Gap between bands 1 and 2 in the continuum model of graphene twisted by 2°

Write wave vectors in the basis of two unit moiré reciprocal vectors, the second 60° anticlockwise of the first, so that G has integer entries and K = (1/3, 1/3). In one valley and in meV, layer 1 has 600 σ·p with p = k + G + K, and layer 2 has 600 σ·p with p = k + G − K. Tunnelling from 2 to 1 is T = Σ (100 σ·n) exp(iq·r), over q = (−1/3, −1/3), (2/3, −1/3), (−1/3, 2/3), where n is q's direction turned anticlockwise by 90°. Number the bands in order as …, −1, 1, …, continuing from the bare cones. Bound Δ = min E₂(k) − max E₁(k).

Bounds, including those on ‖W‖ and |k| below, are rounded outwards (lower ones down, upper ones up). Percentages and bounds on Δ come from the printed numbers.

T has two off-diagonal entries, each 100 times a sum of three phases. So W, which is all of H but the kinetic term, has ‖W‖ ≤ 3×100 = 300.

H has no lowest level, so a truncated matrix A gives no bound by itself. In the window |E| < 370, and for |k| ≤ 0.578, an omitted wave keeps a margin d = 600(|G ± K| − 0.578) − 300 − 370. If every d is positive, the omitted block of H − E has an inverse between ±1/d, even while W is being switched on. So by the Schur complement, with N states kept, bands 1 and 2 lie between levels N/2 + 1 and N/2 + 2 of A − R and the same levels of A + R, where R = Σ W|p⟩⟨p|W/d over the omitted states. A bound counts only if it falls inside the window. Where a coarse search puts the edges:

states | least d | E₁ at Γ, in A | certified | E₂ at M′, in A | certified
24 | 600(√(7/3) − 0.578) − 670 ≈ −100 | 158.16 | no bound | 249.83 | no bound
48 | 600(√(13/3) − 0.578) − 670 ≈ 232 | 158.131 | [158.114, 158.147] | 248.84 | [248.58, 249.06]
108 | 600(√(25/3) − 0.578) − 670 ≈ 715 | 158.133 | [158.133, 158.134] | 248.818 | [248.817, 248.818]

In A, E₁ is too low with 48 states and too high with 24 states, and E₂ is too high with 24 or 48 states. Threefold rotations leave 1/3 of the zone, a polygon with corners Γ = (0, 0), M′ = (1/2, −1/2), M = (0, 1/2), K′ = (2/3, −1/3) and K = (1/3, 1/3).

k | bare cones | E₁ | E₂
Γ | 346, 346 | [158.1, 158.2] | [256.8, 256.9]
M′ | 173, 173 | [73.9, 74.0] | [248.8, 248.9]
K | 0, 346 | [−0.1, 0.1] | [321.6, 321.7]
K′ | 0, 346 | [−0.1, 0.1] | [321.6, 321.7]

A is affine in k. On a triangle, the top Ritz value of A + R in the centre's states up to band 1 is convex, and so greatest at a corner. Six triangles give E₁ ≤ 198.8:

corners | top Ritz value there
Γ, M, (1/6, 1/6) | 198.8, 93.9, 105.3
Γ, (1/3, −1/6), K | 198.8, 138.5, 83.1
Γ, M′, (1/3, −1/6) | 198.8, 93.9, 105.3
(1/6, 1/6), M, K | 105.2, 96.9, 14.5
(1/3, −1/6), M′, K′ | 105.2, 96.9, 14.5
(1/3, −1/6), K′, K | 110.4, 53.3, 131.2

For E₂, add to A − R a large multiple of the projector on the centre's states up to band 1. By its rank, the least eigenvalue is still at most the level that bounds E₂. That is concave, and so least at a corner. Six triangles give E₂ ≥ 200.1, as the worst cell keeps the better bound that the same test gave on a larger cell, from which it was cut:

corners | least eigenvalue there | bound kept from a larger cell
Γ, M, (1/6, 1/6) | 212.7, 208.6, 260.6 | –
Γ, (1/3, −1/6), K | 212.7, 228.4, 243.5 | –
Γ, M′, (1/3, −1/6) | 212.7, 208.6, 260.6 | –
(1/6, 1/6), M, K | 255.3, 222.9, 312.3 | –
(1/3, −1/6), M′, K′ | 255.3, 222.9, 312.3 | –
(1/3, −1/6), K′, K | 246.8, 279.3, 196.9 | 200.1 on Γ, K′, K

Conversely, E₁ ≥ 158.133493 at Γ and E₂ ≤ 248.817609 at M′, so Δ ≤ 90.684116. The slack is the distance to that, as a share of its size. Now bisect the worst cell repeatedly, each half keeping its parent's bound if that is better.

triangles | max E₁ ≤ | min E₂ ≥ | Δ ≥ | slack | time
6 + 6 | 198.8 | 200.1 | 1.3 | 99% | 0.2 s
24 + 24 | 159.9 | 230.7 | 70.8 | 22% | 1.1 s
100 + 100 | 158.14 | 248.61 | 90.47 | 0.24% | 4.7 s
100 + 400 | 158.133495 | 248.817583 | 90.684088 | 3.1×10⁻⁵% | 13 s

So 90.684088 ≤ Δ ≤ 90.684116 meV. Discarding the cells whose bounds rule them out puts the maximum within 0.00015 of Γ and the minimum within 0.00098 of M′, up to symmetry, so the gap is indirect.